Onsager's lower bound for Os²⁵⁺

Os²⁵⁺ (antimony-like osmium) has 51 electrons and a fixed nucleus, with H = Σᵢ(−½∇ᵢ² − 76/rᵢ) + W (continuum, nonrelativistic, atomic units), where W sums 1/rᵢⱼ over 1275 pairs. Bound its lowest energy E by replacing W with a one-electron potential.

Bounds are rounded outwards (lower ones down, upper ones up). Gaps and percentages come from the printed numbers.

The Hartree–Fock determinant [Kr] 4d¹⁰ 4f⁵ ⁶H° gives E ≤ −16016. Its repulsion, 4593, is a spherical Hartree energy of 4881 less X = 288 for exchange and self-interaction. Dropping W leaves hydrogenic shells with 2, 8, 18 and 23 electrons, so E ≥ −76²(2/2 + 8/8 + 18/18 + 23/32) ≥ −21480.

Smear each electron into a unit cloud ∝ exp(−|x − xᵢ|²/s²). By Newton's theorem two clouds repel by at most 1/rᵢⱼ, and the 51 clouds minus any screening charge σ have positive Coulomb energy, a square that we drop. If σ is a sum of Gaussians with charges q and radii a,

W ≥ Σᵢu(rᵢ) − D,  u(r) = Σq erf(r/√(a² + s²))/r − 1/(√(2π)s),  D = ΣΣqq′/√(π(a² + a′²)).

The electrons are now independent, so E is at least the sum of the 51 lowest levels of −½∇² − 76/r + u, less D. One Gaussian, with q = 42.6, a = 0.17 and s = 0.052, makes u = 42.6 erf(r/√0.031604)/r − 1/(0.052√(2π)) and D = 42.6²/(0.17√(2π)) ≤ 4258.74. Sturm counts bound the levels from below, per electron: 1s² −2626.75, 2s² −478.37, 2p⁶ −473.19, 3s² −134.22, 3p⁶ −127.49, 3d¹⁰ −112.11, 4s² −63.18, 4p⁶ −60.09, 4d¹⁰ −53.66, 4f⁵ −43.97, so E ≥ −12447.21 − 4258.74 ≥ −16706.

Mean radii run from 0.020 to 0.45, so let each electron take, at each r, the allowed s that makes u largest. Each row refits the parameters (the first four rows start from the later ones), and its gap is measured from −16016.

Gaussians in σ | total charge | allowed widths | E ≥ | gap | gap/X | seconds
1 | 42.6 | 0.052 | −16706 | 690 | 2.40 | 0.5
4 | 51.04 | 0.045 | −16516 | 500 | 1.74 | 0.5
4 | 50.8 | 0.027, 0.082 | −16366 | 350 | 1.22 | 0.7
4 | 51.16 | 0.022, 0.05, 0.12 | −16326 | 310 | 1.08 | 0.7
1 | 41.9 | all | −16569 | 553 | 1.92 | 0.4
2 | 49.3 | all | −16316 | 300 | 1.04 | 0.4
3 | 50.5 | all | −16291 | 275 | 0.955 | 1
4 | 50.9 | all | −16289 | 273 | 0.948 | 2

Of the first row's gap, more Gaussians alone remove 28%, free widths alone 20%, and both 60%.

With the single width 0.045, (q, a) = (0.84, 0.048), (4.8, 0.058), (16.7, 0.13), (28.7, 0.37) gives D ≤ 4585.38 and, per electron, the lower bounds 1s² −2588.91, 2s² −461.39, 2p⁶ −451.35, 3s² −131.82, 3p⁶ −124.89, 3d¹⁰ −109.29, 4s² −53.00, 4p⁶ −49.86, 4d¹⁰ −43.49, 4f⁵ −35.01, so E ≥ −11929.69 − 4585.38 ≥ −16516.

The last row's (q, a) = (1.6, 0.019), (5.8, 0.054), (16.3, 0.14), (27.2, 0.38) gives D ≤ 4766.46 (the unrounded sum of self-energies near 53.8, 249, 757, 777 and cross terms near 183, 208, 129, 711, 464, 1235). At a few radii, with one term for each Gaussian and the smeared electron's self-energy last, adding the terms as rounded:

r | best s | u(r) | screened charge 76 − ru
0.01 | 0.013 | 74 + 117 + 131 + 81 − 31 = 372 | 72.3
0.02 | 0.016 | 60 + 111 + 130 + 81 − 25 = 357 | 68.9
0.05 | 0.025 | 31.2 + 88.8 + 124.2 + 80.1 − 16.0 = 308.3 | 60.6
0.1 | 0.039 | 16.0 + 56.0 + 109.1 + 78.5 − 10.2 = 249.4 | 51.1
0.2 | 0.066 | 8.0 + 29.0 + 76.0 + 73.0 − 6.0 = 180.0 | 40.0
0.5 | 0.15 | 3.20 + 11.60 + 32.58 + 49.86 − 2.66 = 94.58 | 28.7
1 | 0.38 | 1.60 + 5.80 + 16.29 + 26.97 − 1.05 = 49.61 | 26.4

Its lowest levels, beside those of the bare nucleus:

subshell | electrons | −76²/2n² | level ≥ | running sum
1s | 2 | −2888 | −2532.26 | −5064.52
2s | 2 | −722 | −448.55 | −5961.62
2p | 6 | −722 | −433.28 | −8561.30
3s | 2 | −321 | −128.16 | −8817.62
3p | 6 | −321 | −120.79 | −9542.36
3d | 10 | −321 | −106.67 | −10609.06
4s | 2 | −181 | −48.37 | −10705.80
4p | 6 | −181 | −45.11 | −10976.46
4d | 10 | −181 | −39.05 | −11366.96
4f | 5 | −181 | −31.09 | −11522.41

So E ≥ −11522.41 − 4766.46 ≥ −16289, and the gap of 273 is 1.7% of the upper bound's size and 5.9% of the repulsion. Deleting each Gaussian in turn, without refitting, costs 54, 306, 948 and 846.

Evaluating each step in the determinant splits the gap (uncertified):

source | first row | last row
smearing | 294.6 | 119.7
square: clouds about their spherical mean | 205.5 | 150.0
square: that mean minus σ | 167.6 | 0.5
the rest: orbital relaxation, mesh and rounding | 22.3 | 2.8

The hole energy, u minus the potential of σ, stands in for exchange. Per electron:

orbital | ⟨r⟩ | s there | exchange | hole energy | ratio
1s | 0.020 | 0.016 | −26.6 | −40.3 | 1.5
2s | 0.084 | 0.035 | −10.9 | −19.0 | 1.7
2p | 0.071 | 0.031 | −10.9 | −21.1 | 1.9
3s | 0.21 | 0.069 | −5.39 | −9.82 | 1.8
3p | 0.20 | 0.066 | −5.25 | −10.3 | 2.0
3d | 0.18 | 0.060 | −5.08 | −10.9 | 2.1
4s | 0.45 | 0.14 | −2.75 | −5.05 | 1.8
4p | 0.45 | 0.14 | −2.59 | −5.10 | 2.0
4d | 0.45 | 0.14 | −2.27 | −5.05 | 2.2
4f | 0.43 | 0.13 | −2.20 | −4.89 | 2.2

Summed over the determinant's electrons, hole energies overshoot exchange by 27, 77, 97 and 61 in shells n = 1, 2, 3 and 4. The gap is 9.2 times the 4f orbital's binding energy, 29.7, far too coarse for ionization energies.